Order of two Bloch levels at Γ in an orthorhombic lattice with space group Pcca

A particle in the infinite continuum has H = −∇² + V, with

V = −2 C₁ − C₂ − C₃
C₁ = cos x sin y sin z
C₂ = cos 2x cos y
C₃ = sin x sin 2z

The coordinates are the phases bᵢ·r of the cell's reciprocal basis, so ∇² = ∂x² + 1.5∂y² + 2∂z², with energies in units of ħ²b₁²/2m. Reciprocal vectors G = (h, j, l) have integer entries, and |G|² = h² + 1.5j² + 2l².

At Bloch vector k = (0, 0, 0), sector A is even under (x, y, z) → (−x + π, y, z + π) and (x, −y, z + π), and odd under (x + π, y, −z). Sector B is even under (x, −y, z + π), and odd under (−x + π, y, z + π) and (x + π, y, −z). Bound their lowest levels, E_A and E_B, and Δ = E_B − E_A.

Bounds are rounded outwards (lower ones down, upper ones up). Percentages and bounds on Δ come from the printed numbers.

Term by term V ≥ −(2×1 + 1×1 + 1×1) = −4, and subdividing the cell proves V ≥ v = −2.24.

Sector A has symmetrized waves of kinetic energy 1, 2.5, 4.5, …, of which twelve are needed.

function | kinetic energy t | mean square
f₁ = sin x | 1 | 1/2
f₂ = sin x cos y | 2.5 | 1/4
f₃ = sin x cos 2y | 7 | 1/4
f₄ = sin 2x sin y sin z | 7.5 | 1/8
f₅ = sin 2z | 8 | 1/2
f₆ = sin 3x | 9 | 1/2
f₇ = cos y sin 2z | 9.5 | 1/4
f₈ = sin 3x cos y | 10.5 | 1/4
f₉ = sin 2x sin 2y sin z | 12 | 1/8
f₁₀ = cos 2x sin 2z | 12 | 1/4
f₁₁ = cos 2x cos y sin 2z | 13.5 | 1/8
f₁₂ = sin 3x cos 2y | 15 | 1/4

C₁f₁ = (1/2) f₄
C₂f₁ = −(1/2) f₂ + (1/2) f₈
C₃f₁ = (1/2) f₅ − (1/2) f₁₀
Vf₁ = 0.5 f₂ − f₄ − 0.5 f₅ − 0.5 f₈ + 0.5 f₁₀
C₁f₂ = (1/4) f₉
C₂f₂ = −(1/4) f₁ − (1/4) f₃ + (1/4) f₆ + (1/4) f₁₂
C₃f₂ = (1/2) f₇ − (1/2) f₁₁
Vf₂ = 0.25 f₁ + 0.25 f₃ − 0.25 f₆ − 0.5 f₇ − 0.5 f₉ + 0.5 f₁₁ − 0.25 f₁₂

So f₁ has energy θ = 1, and squared couplings (after normalization) w₂ = 0.5²/2 = 0.125, w₄ = 1²/4 = 0.25, w₅ = 0.5² = 0.25, w₈ = 0.5²/2 = 0.125 and w₁₀ = 0.5²/2 = 0.125. Orthogonal to f₁ and f₂, H ≥ t + v ≥ 4.5 − 2.24 = 2.26. So E = 0.785 is a lower bound if the Schur complement of H − E on f₁ and f₂ is nonnegative. Each other function lowers that by at most the product of its couplings over t + v − E, which leaves 1/2 × [[a, b], [b, c]], with
a = 0.215 − 0.25/4.475 − 0.25/4.975 − 0.125/7.475 − 0.125/8.975 ≥ 0.0782
c = 0.8575 − 0.03125/3.975 − 0.0625/5.975 − 0.125/6.475 − 0.0625/8.975 − 0.0625/10.475 − 0.03125/11.975 ≥ 0.8043
b = 0.25
As a > 0 and ac ≥ b², E_A ≥ 0.785. From above, f₁ + u f₂ has energy (1 + 0.5 u + 1.25 u²)/(1 + 0.5 u²), and u = −0.32 gives E_A ≤ 0.921.

Sector B starts at t = 1, 2.5, 3.5, …, of which twelve are needed.

function | t | mean square
g₁ = cos x | 1 | 1/2
g₂ = cos x cos y | 2.5 | 1/4
g₃ = sin y sin z | 3.5 | 1/4
g₄ = sin x sin y cos z | 4.5 | 1/8
g₅ = cos x cos 2y | 7 | 1/4
g₆ = cos 2x sin y sin z | 7.5 | 1/8
g₇ = cos x cos 2z | 9 | 1/4
g₈ = cos 3x cos y | 10.5 | 1/4
g₉ = cos 2x sin 2y sin z | 12 | 1/8
g₁₀ = sin 2x sin 2z | 12 | 1/4
g₁₁ = cos x cos 2y cos 2z | 15 | 1/8
g₁₂ = sin x sin y cos 3z | 20.5 | 1/8

C₁g₁ = (1/2) g₃ + (1/2) g₆
C₂g₁ = (1/2) g₂ + (1/2) g₈
C₃g₁ = (1/2) g₁₀
Vg₁ = −0.5 g₂ − g₃ − g₆ − 0.5 g₈ − 0.5 g₁₀
C₁g₃ = (1/4) g₁ − (1/4) g₅ − (1/4) g₇ + (1/4) g₁₁
C₂g₃ = (1/2) g₉
C₃g₃ = (1/2) g₄ − (1/2) g₁₂
Vg₃ = −0.5 g₁ − 0.5 g₄ + 0.5 g₅ + 0.5 g₇ − 0.5 g₉ − 0.5 g₁₁ + 0.5 g₁₂

Here θ = 1, and w₂ = 0.5²/2 = 0.125, w₃ = 1²/2 = 0.5, w₆ = 1²/4 = 0.25, w₈ = 0.5²/2 = 0.125 and w₁₀ = 0.5²/2 = 0.125. Keeping g₁ and g₃, with E = 0.078 below 2.5 − 2.24:
a = 0.922 − 0.125/0.182 − 0.25/5.182 − 0.125/8.182 − 0.125/9.682 ≥ 0.1587
c = 1.711 − 0.0625/2.182 − 0.125/4.682 − 0.125/6.682 − 0.0625/9.682 − 0.0625/12.682 − 0.0625/18.182 ≥ 1.6221
b = −0.5
As a > 0 and ac ≥ b², E_B ≥ 0.078. From above, g₁ + u g₃ has energy (1 − u + 1.75 u²)/(1 + 0.5 u²), and u = 0.37 gives E_B ≤ 0.814.

So far −0.843 ≤ Δ ≤ 0.029, which leaves the order open. Now let P project on a sector's n functions of least kinetic energy, listed above or not. Ritz's upper bound ignores the rest. Schur's lower bound keeps the couplings to them, but lowers V to −2.24 among them. Aronszajn's lowers W = V + 2.24 ≥ 0 to WP(PWP)⁻¹PW, and also bounds the second level, which Temple's inequality needs.

sector | n | Ritz (upper) | Schur | Aronszajn | Temple | (upper − best lower)/splitting | time
A | 1 | 1.00 | 0.09 | 0.15 | −40.43 | 590% | 4 ms
A | 3 | 0.93 | 0.78 | 0.79 | 0.42 | 97% | 4 ms
A | 9 | 0.851 | 0.817 | 0.818 | 0.679 | 23% | 5 ms
A | 20 | 0.82400 | 0.82366 | 0.82366 | 0.81987 | 0.24% | 6 ms
A | 44 | 0.823767 | 0.823688 | 0.823689 | 0.822453 | 0.054% | 10 ms
A | 98 | 0.82369437 | 0.82369428 | 0.82369428 | 0.82369211 | 6.2×10⁻⁵% | 27 ms
B | 1 | 1.00 | 0.01 | 0.12 | no bound | 611% | 3 ms
B | 3 | 0.748 | 0.655 | 0.660 | 0.384 | 61% | 8 ms
B | 7 | 0.709 | 0.671 | 0.673 | 0.532 | 25% | 6 ms
B | 16 | 0.6811 | 0.6794 | 0.6794 | 0.6682 | 1.2% | 5 ms
B | 36 | 0.679741 | 0.679666 | 0.679667 | 0.678698 | 0.051% | 10 ms
B | 80 | 0.6796745 | 0.6796724 | 0.6796725 | 0.6796325 | 0.0014% | 22 ms

Hence −0.14402187 ≤ Δ ≤ −0.14401978, and B is lower. Among all the levels at this k (uncertified), E_A is band 3 and E_B is band 2.

First-order perturbation theory gives Δ = 0, missing the splitting. Second order gives 1 − 0.125/1.5 − 0.25/6.5 − 0.25/7 − 0.125/9.5 − 0.125/11 ≈ 0.8180 for A, which is provably too low, by about 4.0% of |Δ|. For B it gives 1 − 0.125/1.5 − 0.5/2.5 − 0.25/6.5 − 0.125/9.5 − 0.125/11 ≈ 0.6537, which is provably too low, by about 18% of |Δ|.

Against E_A ≈ 0.82369, at n = 9 the Ritz value, 0.85047, is 0.02678 too high and the Schur bound, 0.81705, is 0.00664 too low. The omitted part of the state has mean kinetic energy 11 and mean potential −0.3 (uncertified), where the bound assumes −2.24. Giving every omitted function the least of their kinetic energies, 9.5, makes the Schur bound 0.80753, which multiplies its error by 2.4. Using the floor −4 instead makes the Schur bound 0.80773, which multiplies its error by 2.4.